Building Bazley's bound for ¹A₁, ³A₁ and ³E in HeH₃³⁺ (tall pyramid, R = 1.5 bohr)

Two electrons move in the continuum around fixed nuclei: H(1), H(2) and H(3) form an equilateral triangle of side R, and He is 3R/2 from each of them, where R = 1.5. In atomic units Ĥ = h₁ + h₂ + 1/r₁₂, with h = −∇²/2 − 2/r_He − 1/r_H(1) − 1/r_H(2) − 1/r_H(3). Energies omit the nuclear repulsion, 3·1/1.5 + 3·2/2.25 ≈ 4.667. The point group is C3v, with He at (0, 0, 1.25), H(1) at (0.87, 0, −0.83), H(2) at (−0.43, 0.75, −0.83) and H(3) at (−0.43, −0.75, −0.83). In each of the sectors ¹A₁ (totally symmetric), ³A₁ and ³E (transforming like x), the levels are E₀ ≤ E₁ ≤ …, with each multiplet counted once. Which configurations carry the lower bound on E₀?

Bounds are rounded outwards (lower ones down, upper ones up). Gaps and percentages come from the printed numbers.

The states of h below −0.66 are counted by the eigenvalues above 1 of its Birman–Schwinger kernel. Expanding that in 2024 Sturmians, with a bound on the rest, shows that eigenvalue number 28 is at most 0.962, so there are only 27: 10×a₁ + 8×e + a₂. Gaussian orbitals |i⟩ approximate those, and 4×a₁ + 2×e more, marked °, allow for correlation. Bounds on their residuals prove h ≥ Σ eᵢ|i⟩⟨i| − 0.66(1 − P), where P projects on all 35. These are the main ones used below, with their radius about the centre of charge, their mean inverse distance from each kind of centre (which shows where they sit) and their e:

orbital | √⟨r²⟩ | ⟨1/r_He⟩ | ⟨1/r_H(1)⟩ | e
1a₁ | 1.36 | 1.73 | 0.55 | −3.420
2a₁ | 1.45 | 0.82 | 0.90 | −2.849
1e | 1.77 | 0.49 | 0.75 | −2.031
3a₁ | 2.15 | 0.61 | 0.58 | −1.557
4a₁ | 2.7 | 0.53 | 0.41 | −1.431
2e | 2.3 | 0.58 | 0.48 | −1.399
3e | 2.7 | 0.38 | 0.44 | −1.181
4e | 3.7 | 0.31 | 0.36 | −1.018
6a₁ | 3.8 | 0.38 | 0.37 | −0.887
11a₁° | 3.2 | 0.80 | 0.53 | −0.414
13a₁° | 3.1 | 0.93 | 0.55 | −0.280
14a₁° | 3.3 | 1.30 | 0.42 | −0.144

Without repulsion a configuration has its bare energy, the sum of its e. A state with an electron outside P is only known to lie above −3.420 − 0.66 = −4.080, a ceiling on every bound from these orbitals. Bazley's projection restores part of the repulsion: by Cauchy–Schwarz, 1/r₁₂ is at least the operator that is (Q r₁₂ Q)⁻¹ on a set Q of configurations and 0 elsewhere, so that replacement lowers every level. A bound is set either by an eigenvalue of the matrix inside Q or by something left outside. Q starts from the lowest configuration. Each later step adds the lowest one outside if that holds the bound down, and otherwise the one that gains most at that step. The first few give a certificate: with their bare energies D on a diagonal and a rounded matrix M ≥ Q r₁₂ Q, completing squares in D + M⁻¹ − x leaves as many negative ones as there are eigenvalues below x. That is done with the exact M⁻¹ and shown rounded, without terms under 0.0005, and rounding M and x can leave it a little below the table's row for the same configurations. The conclusions use each table's last row, and not these short certificates.

¹A₁ has 14·15/2 (a₁⊗a₁) + 10·11/2 (e⊗e) + 1·2/2 (a₂⊗a₂) = 161 configurations. From above, 128 correlated Gaussians give −6.0252, which leaves 0.8148 to recover from bare (1a₁)².

added to Q | its bare energy | bound set by | E₀ ≥ | recovered
(1a₁)² | −3.420 − 3.420 = −6.840 | 1a₁ 2a₁ | −6.269 | 70.1%
1a₁ 2a₁ | −3.420 − 2.849 = −6.269 | Q's matrix | −6.112 | 89.3%
(2a₁)² | −2.849 − 2.849 = −5.698 | Q's matrix | −6.102 | 90.6%
1a₁ 4a₁ | −3.420 − 1.431 = −4.851 | Q's matrix | −6.092 | 91.8%
(1e)² | −2.031 − 2.031 = −4.062 | Q's matrix | −6.088 | 92.3%
1a₁ 13a₁° | −3.420 − 0.280 = −3.700 | Q's matrix | −6.085 | 92.7%
1a₁ 14a₁° | −3.420 − 0.144 = −3.564 | Q's matrix | −6.082 | 93.0%
all 161 |  | Q's matrix | −6.052 | 96.7%

For the first three, with x = −6.102:

rows of M | rows of M⁻¹, to four decimals | diagonal of D + M⁻¹ − x
1.338  −0.409  −0.290 | 0.8261  0.1821  0.1062 | 0.0881
−0.409  1.697  0.272 | 0.1821  0.6441  −0.0684 | 0.4771
−0.290  0.272  1.790 | 0.1062  −0.0684  0.5862 | 0.9902

The quadratic form is about 0.990(v₃ + 0.107v₁ − 0.069v₂)² + 0.472(v₂ + 0.401v₁)² + 0.0007v₁². Outside Q nothing is below 1a₁ 3a₁ at −4.977, so E₀ ≥ −6.102.

³A₁ has 14·13/2 (a₁⊗a₁) + 10·9/2 (e⊗e) = 136 configurations. From above, 128 correlated Gaussians give −5.7918, which leaves 0.4772 to recover from bare 1a₁ 2a₁.

added to Q | its bare energy | bound set by | E₀ ≥ | recovered
1a₁ 2a₁ | −3.420 − 2.849 = −6.269 | Q's matrix | −5.830 | 92.0%
2a₁ 3a₁ | −2.849 − 1.557 = −4.406 | Q's matrix | −5.821 | 93.9%
1a₁ 3a₁ | −3.420 − 1.557 = −4.977 | Q's matrix | −5.817 | 94.7%
1e 2e | −2.031 − 1.399 = −3.430 | Q's matrix | −5.815 | 95.1%
2a₁ 6a₁ | −2.849 − 0.887 = −3.736 | Q's matrix | −5.814 | 95.3%
2a₁ 11a₁° | −2.849 − 0.414 = −3.263 | Q's matrix | −5.812 | 95.8%
2a₁ 4a₁ | −2.849 − 1.431 = −4.280 | Q's matrix | −5.810 | 96.2%
all 136 |  | Q's matrix | −5.798 | 98.7%

For the first three, with x = −5.82:

rows of M | rows of M⁻¹, to four decimals | diagonal of D + M⁻¹ − x
2.29  −0.38  −0.32 | 0.4547  0.0647  0.0524 | 0.0057
−0.38  2.51  0.20 | 0.0647  0.4101  −0.0242 | 1.8241
−0.32  0.20  2.53 | 0.0524  −0.0242  0.4038 | 1.2468

The quadratic form is about 1.824(v₂ + 0.035v₁ − 0.013v₃)² + 1.246(v₃ + 0.043v₁)² + 0.0012v₁². Outside Q nothing is below 1a₁ 4a₁ at −4.851, so E₀ ≥ −5.82, against the table's −5.817.

³E has 14·10 (a₁⊗e) + 10·9/2 (e⊗e) + 10·1 (e⊗a₂) = 195 configurations. From above, 128 correlated Gaussians give −4.9829, which leaves 0.4681 to recover from bare 1a₁ 1e.

added to Q | its bare energy | bound set by | E₀ ≥ | recovered
1a₁ 1e | −3.420 − 2.031 = −5.451 | Q's matrix | −5.022 | 91.6%
1a₁ 4e | −3.420 − 1.018 = −4.438 | Q's matrix | −5.016 | 92.9%
1e 4a₁ | −2.031 − 1.431 = −3.462 | Q's matrix | −5.013 | 93.6%
2a₁ 2e | −2.849 − 1.399 = −4.248 | Q's matrix | −5.009 | 94.4%
1a₁ 2e | −3.420 − 1.399 = −4.819 | Q's matrix | −5.008 | 94.6%
1e 3a₁ | −2.031 − 1.557 = −3.588 | Q's matrix | −5.007 | 94.9%
1e 3e | −2.031 − 1.181 = −3.212 | Q's matrix | −5.006 | 95.1%
all 195 |  | Q's matrix | −4.996 | 97.2%

For the first three, with x = −5.016:

rows of M | rows of M⁻¹, to four decimals | diagonal of D + M⁻¹ − x
2.34  −0.40  −0.28 | 0.4393  0.0445  0.0360 | 0.0043
−0.40  3.85  0.12 | 0.0445  0.2645  −0.0059 | 0.8425
−0.28  0.12  3.27 | 0.0360  −0.0059  0.3091 | 1.8631

The quadratic form is about 1.863(v₃ + 0.019v₁ − 0.003v₂)² + 0.843(v₂ + 0.053v₁)² + 0.0012v₁². Outside Q nothing is below 2a₁ 1e at −4.880, so E₀ ≥ −5.016, against the table's −5.013.

Taking out of the full Q every configuration with an orbital of one symmetry lowers the bounds by:

orbitals | ¹A₁ | ³A₁ | ³E
a₁ | 0.788 (to bare (1a₁)²) | 0.471 (to bare 1a₁ 2a₁) | 0.455 (to bare 1a₁ 1e)
e | 0.011 | 0.003 | 0.455 (to bare 1a₁ 1e)
a₂ | under 0.001 | unused | under 0.001

The full bounds took 46 s. In the vector that attains each (uncertified), the slack comes from the projected repulsion and from replacing h by e. Those two parts reach from the unrounded bound up to that vector's own true energy, and so need not add up to the gap to the Gaussians' upper bound. That gap is also given relative to the ionization energy (the ion's ground energy, from a separate trial function, less this level's upper bound: −3.419 + 6.025 = 2.606 for ¹A₁, −3.419 + 5.791 = 2.372 for ³A₁, −3.419 + 4.982 = 1.563 for ³E).

sector | leading weights | true − projected repulsion | ⟨h₁ + h₂⟩ − bare | gap
¹A₁ | (1a₁)² 0.801, 1a₁ 2a₁ 0.168, (2a₁)² 0.021 | 0.6788 − 0.6479 = 0.0309 | 0.0024 | 0.0268 (1.0%)
³A₁ | 1a₁ 2a₁ 0.993, 1a₁ 3a₁ 0.0026, 2a₁ 3a₁ 0.0018 | 0.4638 − 0.4601 = 0.0037 | 0.0026 | 0.0062 (0.26%)
³E | 1a₁ 1e 0.986, 1a₁ 2e 0.0052, 1a₁ 4e 0.0035 | 0.4553 − 0.4414 = 0.0139 | 0.0021 | 0.0131 (0.84%)